Bounds on Li₂He⁶⁺ (isosceles triangle with apex angle 90°, R = 1 bohr) carried over from other molecules

Two electrons move in the continuum around fixed nuclei: Li(1) and He are each a distance R from Li(2), at an angle of 90°, where R = 1. In atomic units Ĥ = h₁ + h₂ + 1/r₁₂, with h = −∇²/2 − 3/r_Li(1) − 3/r_Li(2) − 2/r_He. Energies omit the nuclear repulsion, 6/1 + 9/1 + 6/1.414 ≈ 19.243. The point group is Cs, with Li(1) at (0.67, 0, 0), Li(2) at (−0.26, −0.37, 0) and He at (−0.63, 0.56, 0). How well do certified results for other charges and sizes bound the energy E of its lowest singlet and triplet, with no new integral?

Bounds are rounded outwards (lower ones down, upper ones up), with L/κ and its weighted sum rounded down and the cost of missing charge up. Percentages come from the printed numbers.

Let another molecule have the certified lower bound L, and fit on some of these centres when enlarged κ times. Scaling gives κT − ΣZ/r + 1/r₁₂ ≥ L/κ with its charges Z, where T is the kinetic energy. From a library of solved molecules of comparable charge and size, a linear program picks some, with weights w that use no more repulsion than Ĥ has (Σw ≤ 1), and leave a share t = 1 − Σwκ ≥ 0 of T. If charges totalling z are missing once w is rounded down, they and tT are bounded like a hydrogenic atom, which costs z²/t for singlets and 5z²/(8t) for triplets. Then E is at least Σ wL/κ less that cost. Each row names a molecule, its charges and the centres that it is put on, and κ is the first two centres' distance here over that in the molecule (rounded up if irrational).

singlets of diatomics | L | κ | Z at Li(1) | Z at Li(2) | Z at He | L/κ | w
Li₂⁴⁺ (3, 3) on Li(1), Li(2) | −13.512 | 1/1.25 = 0.8 | 3 | 3 | 0 | −16.890 | 0.05
Be₂⁶⁺ (4, 4) on Li(1), He | −20.757 | 1.414214/1.5 ≈ 0.94281 | 4 | 0 | 4 | −22.017 | 0.187
Be₂⁶⁺ (4, 4) on Li(1), Li(2) | −23.854 | 1/1 = 1 | 4 | 4 | 0 | −23.854 | 0.462
Be₂⁶⁺ (4, 4) on Li(2), He | −23.854 | 1/1 = 1 | 0 | 4 | 4 | −23.854 | 0.25
B₂⁸⁺ (5, 5) on Li(1), He | −34.558 | 1.414214/1 ≈ 1.41422 | 5 | 0 | 5 | −24.437 | 0.05
weighted sum |  | 0.99901647 | 2.996 | 2.998 | 1.998 | −23.1676 | 0.999

With z = 0.004 + 0.002 + 0.002 and t = 0.00098353, E ≥ −23.1676 − 0.0651 = −23.2327.

singlets of up to three centres | L | κ | Z at Li(1) | Z at Li(2) | Z at He | L/κ | w
He₂H³⁺ (2, 2, 1) on Li(1), Li(2), He | −8.333 | 1/1.25 = 0.8 | 2 | 2 | 1 | −10.417 | 5/13
He₃⁴⁺ (2, 2, 2) on Li(1), Li(2), He | −7.594 | 1/2 = 0.5 | 2 | 2 | 2 | −15.188 | 1/13
Li₂H⁵⁺ (3, 3, 1) on Li(1), Li(2), He | −16.701 | 1/1 = 1 | 3 | 3 | 1 | −16.701 | 1/13
Be₂Li⁹⁺ (4, 4, 3) on Li(1), Li(2), He | −33.353 | 1/0.8 = 1.25 | 4 | 4 | 3 | −26.683 | 6/13
weighted sum |  | 1 | 3 | 3 | 2 | −18.7748 | 1

No charge is missing, so E ≥ −18.7748. From above, the library's best singlet trial function for this shape, that of Be₂Li⁹⁺ (4, 4, 3) on Li(1), Li(2), He, with κ = 1.25, has T ≤ 13.601, 1/r₁₂ ≤ 1.820 and Σ1/r ≥ 4.387 at Li(1), 5.815 at Li(2) and 2.653 at He, so E ≤ 13.601/1.25² + (1.820 − 3·4.387 − 3·5.815 − 2·2.653)/1.25 ≤ −18.568.

triplets of diatomics | L | κ | Z at Li(1) | Z at Li(2) | Z at He | L/κ | w
Li₂⁴⁺ (3, 3) on Li(2), He | −12.860 | 1/1.25 = 0.8 | 0 | 3 | 3 | −16.075 | 0.05
Be₂⁶⁺ (4, 4) on Li(1), He | −20.686 | 1.414214/1.5 ≈ 0.94281 | 4 | 0 | 4 | −21.941 | 0.187
Be₂⁶⁺ (4, 4) on Li(1), Li(2) | −22.842 | 1/1 = 1 | 4 | 4 | 0 | −22.842 | 0.5
Be₂⁶⁺ (4, 4) on Li(2), He | −22.842 | 1/1 = 1 | 0 | 4 | 4 | −22.842 | 0.212
B₂⁸⁺ (5, 5) on Li(1), He | −34.001 | 1.414214/1 ≈ 1.41422 | 5 | 0 | 5 | −24.043 | 0.05
weighted sum |  | 0.99901647 | 2.998 | 2.998 | 1.996 | −22.3724 | 0.999

With z = 0.002 + 0.002 + 0.004 and t = 0.00098353, E ≥ −22.3724 − 0.0407 = −22.4131.

triplets of up to three centres | L | κ | Z at Li(1) | Z at Li(2) | Z at He | L/κ | w
He₂H³⁺ (2, 2, 1) on Li(1), Li(2), He | −7.439 | 1/1.25 = 0.8 | 2 | 2 | 1 | −9.299 | 5/13
He₃⁴⁺ (2, 2, 2) on Li(1), Li(2), He | −7.376 | 1/2 = 0.5 | 2 | 2 | 2 | −14.752 | 1/13
Li₂H⁵⁺ (3, 3, 1) on Li(1), Li(2), He | −15.286 | 1/1 = 1 | 3 | 3 | 1 | −15.286 | 1/13
Be₂Li⁹⁺ (4, 4, 3) on Li(1), Li(2), He | −30.869 | 1/0.8 = 1.25 | 4 | 4 | 3 | −24.696 | 6/13
weighted sum |  | 1 | 3 | 3 | 2 | −17.2854 | 1

No charge is missing, so E ≥ −17.2854. From above, the library's best triplet trial function for this shape, that of Be₂Li⁹⁺ (4, 4, 3) on Li(1), Li(2), He, with κ = 1.25, has T ≤ 17.749, 1/r₁₂ ≤ 1.199 and Σ1/r ≥ 5.407 at Li(1), 5.171 at Li(2) and 2.498 at He, so E ≤ 17.749/1.25² + (1.199 − 3·5.407 − 3·5.171 − 2·2.498)/1.25 ≤ −17.065.

Solving this system directly shows the losses. In brackets is each bound's distance from the direct upper bound, relative to the ionization energy (the ion's ground energy, from a separate trial function, less this level's upper bound: −10.056 + 18.621 = 8.565 for ¹A′, −10.056 + 17.116 = 7.060 for ³A′):

spin | direct enclosure | direct, without electron repulsion | carried lower bounds | carried upper bound
singlet | [−18.621922, −18.621680] | −20.118 (17%) | −23.2327 (54%), −18.7748 (1.8%) | −18.568 (0.63%)
triplet | [−17.117183, −17.116871] | −18.078 (14%) | −22.4131 (75%), −17.2854 (2.4%) | −17.065 (0.73%)

The carried bounds alone put the triplet at least 1.2826 above the singlet.